Li₃H⁹⁺ as two crossed pairs: a lower bound from the local energy of a combination of Slater functions

An electron moves around these fixed nuclei, with positions (x, y, z) in bohr:
  1: charge 1 at (0.79, 0, 0.95)
  2: charge 3 at (0.19, 0.6, −0.49)
  3: charge 3 at (0.19, −0.6, −0.49)
  4: charge 3 at (−0.41, 0, 0.95)
E is the ground-state energy. In atomic units, without the constant repulsion between the nuclei, H = −∇²/2 + V, where V is the sum over the nuclei of −(charge)/(distance from the nucleus). Write Δ for ∇².
A variational calculation with many Gaussians gives E ≈ −10.077 (computed). The task is to prove a lower bound without a basis set.

Terms that are alike share a coefficient, and are written as sums:
  Σ is over all the nuclei
  Σ_B is over nuclei 2 and 3
  Σ_K is over the pair (1, 4), 1.2 apart
  Σ_L is over the pair (2, 3), 1.2 apart
  Σ_M is over the pairs (1, 2) and (1, 3), 1.7 apart
  Σ_N is over the pairs (2, 4) and (3, 4), 1.7 apart
  Σ_T is over the triple (1, 2, 3)
Inside a sum, a, b and d are the electron's distances from the first, second and third nucleus. So |∇a| = 1 and Δa = 2/a, and c = ∇a·∇b is the cosine of the angle between the directions to the two nuclei. Also r² = x² + y² + z².

For a positive function P, which may have cusps but no kink across a surface, the local energy of φ = P is
  W = Hφ/φ = V − ΔP/(2P).
For any state ψ, integration by parts gives ⟨ψ|H − W|ψ⟩ = ∫|∇ψ − ψ∇φ/φ|²/2 ≥ 0, so E ≥ inf W (Barta's inequality). If P is a linear combination of fixed functions, W ≥ a given bound is one linear constraint on the coefficients for each point, so the best bound comes from linear programs, and needs no integrals. Only a few constraints are active. Adding a multiple of f to P changes W at the rate ((V − W)f − Δf/2)/P. The sum of these rates, weighted by the active constraints' Lagrange multipliers, is the rate at which the best bound starts to change, so it gives the coefficient's sign. The exception is an f that outgrows P far away, as a negative coefficient would then make P negative. Limits are for ε → 0⁺. Where W diverges, the constraint is that its leading coefficient is not negative, and the rates are those of that coefficient. The rates use the printed coefficients. Multipliers and optimized values are only computed. The multipliers add up to 1, apart from those where W diverges, and negligible ones are left out. “Proved” means that P > 0 and W ≥ the bound were verified for all configurations by interval arithmetic on boxes, with 1/r as a coordinate far away, and with each pole bounded through its coefficient. Proved bounds are rounded down, and the gaps and their percentages come from the bounds and E as printed.

Far away, W tends to −k²/2 if P falls off as exp(−kr), so the bound can only approach E if k ≤ √(−2E) ≈ 4.49. Start with equal orbitals on all the nuclei, P = Σ(exp(−4.3a)). At a nucleus, W has a pole with coefficient 4.3/P minus the charge. For one nucleus of each kind:
  nucleus 1: P ≈ 1.007, coefficient 3.270
  nucleus 2: P ≈ 1.007, coefficient 1.270
  nucleus 4: P ≈ 1.007, coefficient 1.270
No pole is negative, and E ≥ −15.5 is proved, which leaves a gap of 5.4 to the computed E. W is lowest at (0.05, 0, 0.13), 0.87 from nuclei 2 and 3, which is constraint (1).

Each new term comes from a scan of simple ones, with exponents and constants sized from the variational calculation. Every candidate in turn is added, with all the coefficients roughly optimized, and is set aside if that fails or makes them very large. One of the rest is picked by how close its bound comes to the computed E, with a penalty for a long formula. The other candidates shown are sampled afterwards, favouring those that gain, but leaving out any that beat it or nearly tie. Pairs of the candidates shown are tried too, though some may be skipped. A pair is kept only if it looks clearly better than those tried that include the term picked and have no tiny coefficient. The search also tries dropping a term that it added earlier. These tries are reported only when they are adopted.

Round 1. About 140 candidates are tried for a term βf, including these:
  f = Σ_T(abd exp(−1.5a − 1.5b − 1.5d)).
  f = Σ_M(exp(−4.3a)/(0.5 + b)), Δf = Σ_M((−8.6/(a(0.5 + b)) + 18.49/(0.5 + b) − 2/(b(0.5 + b)²) + 8.6c/(0.5 + b)² + 2/(0.5 + b)³) exp(−4.3a)).
  f = Σ_M(exp(−0.86a − 3.44b)), Δf = Σ_M((−1.72/a − 6.88/b + 0.7396(17 + 8c)) exp(−0.86a − 3.44b)).
  f = Σ_N(exp(−3.44a − 0.86b)), Δf = Σ_N((−6.88/a − 1.72/b + 0.7396(17 + 8c)) exp(−3.44a − 0.86b)).
  f = Σ_N((a + b)² exp(−2.15a − 2.15b)), Δf = Σ_N((4(a + b)/a − 4.3(a + b)²/a + 4(a + b)/b − 4.3(a + b)²/b + 4(1 + c) − 17.2(1 + c)(a + b) + 9.245(1 + c)(a + b)²) exp(−2.15a − 2.15b)). It outgrows P far away, so β ≥ 0.
  f = Σ_N(exp(−2.15a − 2.15b)/(a + b)), Δf = Σ_N((−4.3/(a(a + b)) − 4.3/(b(a + b)) + 9.245(1 + c)/(a + b) − 2/(a(a + b)²) − 2/(b(a + b)²) + 8.6(1 + c)/(a + b)² + 4(1 + c)/(a + b)³) exp(−2.15a − 2.15b)).
  f = exp(−4.3√(0.5 + r²)), Δf = (18.49r²/(0.5 + r²) + 4.3r²/((0.5 + r²)√(0.5 + r²)) − 12.9/√(0.5 + r²)) exp(−4.3√(0.5 + r²)).
With all the coefficients optimized again:
  f | rate at (1) | best β | bound
  Σ_T(abd exp(−1.5a − 1.5b − 1.5d)) | 1.2 | 11 | −13.1
  Σ_M(exp(−4.3a)/(0.5 + b)) | 0.14 | no gain (meaning under about 1% of what is left to gain)
  Σ_M(exp(−0.86a − 3.44b)) | 2.2 | 7.7 | −13.8
  Σ_N(exp(−3.44a − 0.86b)) | 3.1 | 40 | −13.2
  Σ_N((a + b)² exp(−2.15a − 2.15b)) | 12 | 3.2 | −12.3
  Σ_N(exp(−2.15a − 2.15b)/(a + b)) | 2.5 | 6.6 | −14.5
  exp(−4.3√(0.5 + r²)) | 8.1 | 13 | −12.8
Keep Σ_N((a + b)² exp(−2.15a − 2.15b)), so that P = Σ(exp(−4.3a)) + β Σ_N((a + b)² exp(−2.15a − 2.15b)).
With β = 3, E ≥ −12.4 is proved, which leaves a gap of 2.3.
At the optimum, the active constraint is:
  (1) (0.19, 0.26, −0.45), 0.34 from nucleus 2: multiplier 1

Round 2. About 130 candidates are tried for a term γf, including these:
  f = Σ_B(a³ exp(−4.3a)), Δf = Σ_B((12a − 34.4a² + 18.49a³) exp(−4.3a)). It outgrows P far away, so γ ≥ 0.
  f = Σ_K(a² exp(−4.3b)), Δf = Σ_K((6 − 8.6a²/b + 18.49a² − 17.2ac) exp(−4.3b)).
  f = Σ_L(exp(−0.86a − 3.44b) + exp(−3.44a − 0.86b)), Δf = Σ_L((−1.72/a − 6.88/b + 0.7396(17 + 8c)) exp(−0.86a − 3.44b) + (−6.88/a − 1.72/b + 0.7396(17 + 8c)) exp(−3.44a − 0.86b)).
  f = Σ_L((a − b) exp(−4.3a) + (b − a) exp(−4.3b)), Δf = Σ_L((2/a − 8.6(a − b)/a − 2/b + 8.6(c − 1) + 18.49(a − b)) exp(−4.3a) + (−2/a + 2/b − 8.6(b − a)/b + 8.6(c − 1) + 18.49(b − a)) exp(−4.3b)).
  f = Σ_L((a + b) exp(−2.15a − 2.15b)), Δf = Σ_L((2/a − 4.3(a + b)/a + 2/b − 4.3(a + b)/b − 8.6(1 + c) + 9.245(1 + c)(a + b)) exp(−2.15a − 2.15b)).
With all the coefficients optimized again:
  f | rate at (1) | best γ | bound
  Σ_B(a³ exp(−4.3a)) | −0.21 | no gain
  Σ_K(a² exp(−4.3b)) | −0.036 | no gain
  Σ_L(exp(−0.86a − 3.44b) + exp(−3.44a − 0.86b)) | 1.5 | 2.2 | −11.20
  Σ_L((a − b) exp(−4.3a) + (b − a) exp(−4.3b)) | 3.0 | 0.35 | −11.40
  Σ_L((a + b) exp(−2.15a − 2.15b)) | 0.48 | 2.8 | −11.35
Keep Σ_L(exp(−0.86a − 3.44b) + exp(−3.44a − 0.86b)), so that P = Σ(exp(−4.3a)) + β Σ_N((a + b)² exp(−2.15a − 2.15b)) + γ Σ_L(exp(−0.86a − 3.44b) + exp(−3.44a − 0.86b)).
With γ = 2 and β = 2.3, E ≥ −11.21 is proved, which leaves a gap of 1.1.
At the optimum, the active constraints are:
  (1) (0.12, 0.45, −0.1), 0.42 from nucleus 2: multiplier 0.55
  (2) (−0.24, 0, 0.73), 0.28 from nucleus 4: multiplier 0.45

Round 3. So far k = 4.3. Try other values in P = Σ(exp(−ka)) + β Σ_N((a + b)² exp(−0.5ka − 0.5kb)) + γ Σ_L(exp(−0.8ka − 0.2kb) + exp(−0.2ka − 0.8kb)), optimizing the coefficients for each:
  k = 3.2: −12.19
  k = 3.5: −11.40
  k = 3.9: −11.31
  k = 4.2: −11.22
  k = 4.3: −11.20
  k = 4.4: −11.18
Keep k = 4.4, so that P = Σ(exp(−4.4a)) + β Σ_N((a + b)² exp(−2.2a − 2.2b)) + γ Σ_L(exp(−0.88a − 3.52b) + exp(−3.52a − 0.88b)).
With γ = 3 and β = 2.6, E ≥ −11.19 is proved, which leaves a gap of 1.1.
At the optimum, the active constraints are:
  (1) (0.12, 0.51, −0.1), 0.41 from nucleus 2: multiplier 0.69
  (2) (−0.25, 0, 0.75), 0.26 from nucleus 4: multiplier 0.31

Round 4. About 130 candidates are tried for a term δf, including these:
  f = Σ_N(ab exp(−2.2a − 2.2b)), Δf = Σ_N((2a/b + 2b/a − 4.4a(2 + c) − 4.4b(2 + c) + 2c + 9.68ab(1 + c)) exp(−2.2a − 2.2b)).
  f = Σ_L((a − b)² exp(−2.2a − 2.2b)), Δf = Σ_L((4(a − b)/a − 4.4(a − b)²/a − 4(a − b)/b − 4.4(a − b)²/b + 4(1 − c) + 9.68(1 + c)(a − b)²) exp(−2.2a − 2.2b)).
  f = Σ_K(exp(−2.2a − 2.2b)), Δf = Σ_K((−4.4/a − 4.4/b + 9.68(1 + c)) exp(−2.2a − 2.2b)).
  f = Σ_M((b − a) exp(−4.4b)), Δf = Σ_M((−2/a + 2/b − 17.6 + 8.8a/b − 19.36a + 19.36b + 8.8c) exp(−4.4b)).
With all the coefficients optimized again:
  f | rates at (1), (2) | weighted sum | best δ | bound
  Σ_N(ab exp(−2.2a − 2.2b)) | 0.00088, −0.20 | −0.061 | −10 | −10.93
  Σ_L((a − b)² exp(−2.2a − 2.2b)) | 0.032, −0.0017 | 0.022 | no gain
  Σ_K(exp(−2.2a − 2.2b)) | −0.026, 0.19 | 0.041 | no gain
  Σ_M((b − a) exp(−4.4b)) | 1.6, −0.0034 | 1.1 | 0.22 | −11.03
Keep Σ_N(ab exp(−2.2a − 2.2b)), so that P = Σ(exp(−4.4a)) + β Σ_N((a + b)² exp(−2.2a − 2.2b)) + γ Σ_L(exp(−0.88a − 3.52b) + exp(−3.52a − 0.88b)) + δ Σ_N(ab exp(−2.2a − 2.2b)).
With δ = −10, γ = 2.6 and β = 7, E ≥ −10.94 is proved, which leaves a gap of 0.86.
At the optimum, the active constraints are:
  (1) (0.4, 0.81, −0.76), 0.40 from nucleus 2: multiplier 0.63
  (2) (0.12, 0.39, −0.15), 0.41 from nucleus 2: multiplier 0.37

Round 5. About 130 candidates are tried for a term ηf, including these:
  f = Σ_N(ab exp(−3a − 3b)), Δf = Σ_N((2a/b + 2b/a − 6a(2 + c) − 6b(2 + c) + 2c + 18ab(1 + c)) exp(−3a − 3b)).
  f = Σ_B(a exp(−4.4a)), Δf = Σ_B((2/a − 17.6 + 19.36a) exp(−4.4a)).
  f = Σ_L(b² exp(−4.4a) + a² exp(−4.4b)), Δf = Σ_L((6 − 8.8b²/a + 19.36b² − 17.6bc) exp(−4.4a) + (6 − 8.8a²/b + 19.36a² − 17.6ac) exp(−4.4b)).
  f = Σ_L(exp(−4.4b)/(0.5 + a) + exp(−4.4a)/(0.5 + b)), Δf = Σ_L((−8.8/(a(0.5 + b)) + 19.36/(0.5 + b) − 2/(b(0.5 + b)²) + 8.8c/(0.5 + b)² + 2/(0.5 + b)³) exp(−4.4a) + (−8.8/(b(0.5 + a)) + 19.36/(0.5 + a) − 2/(a(0.5 + a)²) + 8.8c/(0.5 + a)² + 2/(0.5 + a)³) exp(−4.4b)).
With all the coefficients optimized again:
  f | rates at (1), (2) | weighted sum | best η | bound
  Σ_N(ab exp(−3a − 3b)) | −0.00042, 0.0053 | 0.0017 | no gain
  Σ_B(a exp(−4.4a)) | 0.67, 0.20 | 0.50 | 0.96 | −10.79
  Σ_L(b² exp(−4.4a) + a² exp(−4.4b)) | 2.4, −1.1 | 1.1 | 0.043 | −10.90
  Σ_L(exp(−4.4b)/(0.5 + a) + exp(−4.4a)/(0.5 + b)) | −0.16, −0.11 | −0.14 | −1.8 | −10.67
Keep Σ_L(exp(−4.4b)/(0.5 + a) + exp(−4.4a)/(0.5 + b)), so that P = Σ(exp(−4.4a)) + β Σ_N((a + b)² exp(−2.2a − 2.2b)) + γ Σ_L(exp(−0.88a − 3.52b) + exp(−3.52a − 0.88b)) + δ Σ_N(ab exp(−2.2a − 2.2b)) + η Σ_L(exp(−4.4b)/(0.5 + a) + exp(−4.4a)/(0.5 + b)).
With η = −1.8, δ = −6, γ = 3.5 and β = 4, E ≥ −10.69 is proved, which leaves a gap of 0.61.
At the optimum, the active constraints are:
  (1) (0.11, 0.34, −0.09), 0.48 from nucleus 2: multiplier 0.91
  (2) (0.2, 0.72, −0.46), 0.12 from nucleus 2: multiplier 0.09
  (3) (0.19 + ε, 0.6, −0.49), on nucleus 2: the coefficient of 1/ε in W, multiplier 0.27

Round 6. About 130 candidates are tried for a term ζf, including these:
  f = x exp(−6√(0.5 + r²)), Δf = (36r²x/(0.5 + r²) + 6r²x/((0.5 + r²)√(0.5 + r²)) − 30x/√(0.5 + r²)) exp(−6√(0.5 + r²)).
  f = r² exp(−4.4√(0.5 + r²)), Δf = (6 + 19.36r⁴/(0.5 + r²) + 4.4r⁴/((0.5 + r²)√(0.5 + r²)) − 30.8r²/√(0.5 + r²)) exp(−4.4√(0.5 + r²)).
  f = Σ_M(exp(−4.4b)/(2 + a)), Δf = Σ_M((−8.8/(b(2 + a)) + 19.36/(2 + a) − 2/(a(2 + a)²) + 8.8c/(2 + a)² + 2/(2 + a)³) exp(−4.4b)).
  f = exp(−4.4√(0.5 + r²)), Δf = (19.36r²/(0.5 + r²) + 4.4r²/((0.5 + r²)√(0.5 + r²)) − 13.2/√(0.5 + r²)) exp(−4.4√(0.5 + r²)).
With all the coefficients optimized again:
  f | rates at (1), (2), (3) | weighted sum | best ζ | bound
  x exp(−6√(0.5 + r²)) | 0.020, −0.0041, −0.00063 | 0.018 | 2.8 | −10.64
  r² exp(−4.4√(0.5 + r²)) | −0.050, −0.085, −0.012 | −0.056 | −2.7 | −10.57
  Σ_M(exp(−4.4b)/(2 + a)) | −0.11, 1.2, 0.25 | 0.075 | 2.9 | −10.58
  exp(−4.4√(0.5 + r²)) | 0.20, −0.14, −0.018 | 0.16 | 0.73 | −10.58
Keep r² exp(−4.4√(0.5 + r²)), so that P = Σ(exp(−4.4a)) + β Σ_N((a + b)² exp(−2.2a − 2.2b)) + γ Σ_L(exp(−0.88a − 3.52b) + exp(−3.52a − 0.88b)) + δ Σ_N(ab exp(−2.2a − 2.2b)) + η Σ_L(exp(−4.4b)/(0.5 + a) + exp(−4.4a)/(0.5 + b)) + ζr² exp(−4.4√(0.5 + r²)).
With ζ = −3, η = −1.78, δ = −9, γ = 3.2 and β = 5.06, E ≥ −10.59 is proved, which leaves a gap of 0.51.

So far, P = Σ(exp(−4.4a)) + 5.06 Σ_N((a + b)² exp(−2.2a − 2.2b)) + 3.2 Σ_L(exp(−0.88a − 3.52b) + exp(−3.52a − 0.88b)) − 9 Σ_N(ab exp(−2.2a − 2.2b)) − 1.78 Σ_L(exp(−4.4b)/(0.5 + a) + exp(−4.4a)/(0.5 + b)) − 3r² exp(−4.4√(0.5 + r²))
gives E ≥ −10.59. The gap is 5.1% of the binding energy, −E.

The search went further. Those steps are left out, as each gained little or was not proved, but they did lead to a better bound. The best one proved is E ≥ −10.52, which leaves a gap of 0.44, and comes from
  P = Σ(exp(−4.4a)) + 4.8 Σ_N((a + b)² exp(−2.2a − 2.2b)) + 4.84 Σ_L(exp(−0.88a − 3.52b) + exp(−3.52a − 0.88b)) − 7 Σ_N(ab exp(−2.2a − 2.2b)) − 2.9 Σ_L(exp(−4.4b)/(0.5 + a) + exp(−4.4a)/(0.5 + b)) − 2r² exp(−4.4√(0.5 + r²)) + 2 Σ_M(exp(−4.4b)/(2 + a)).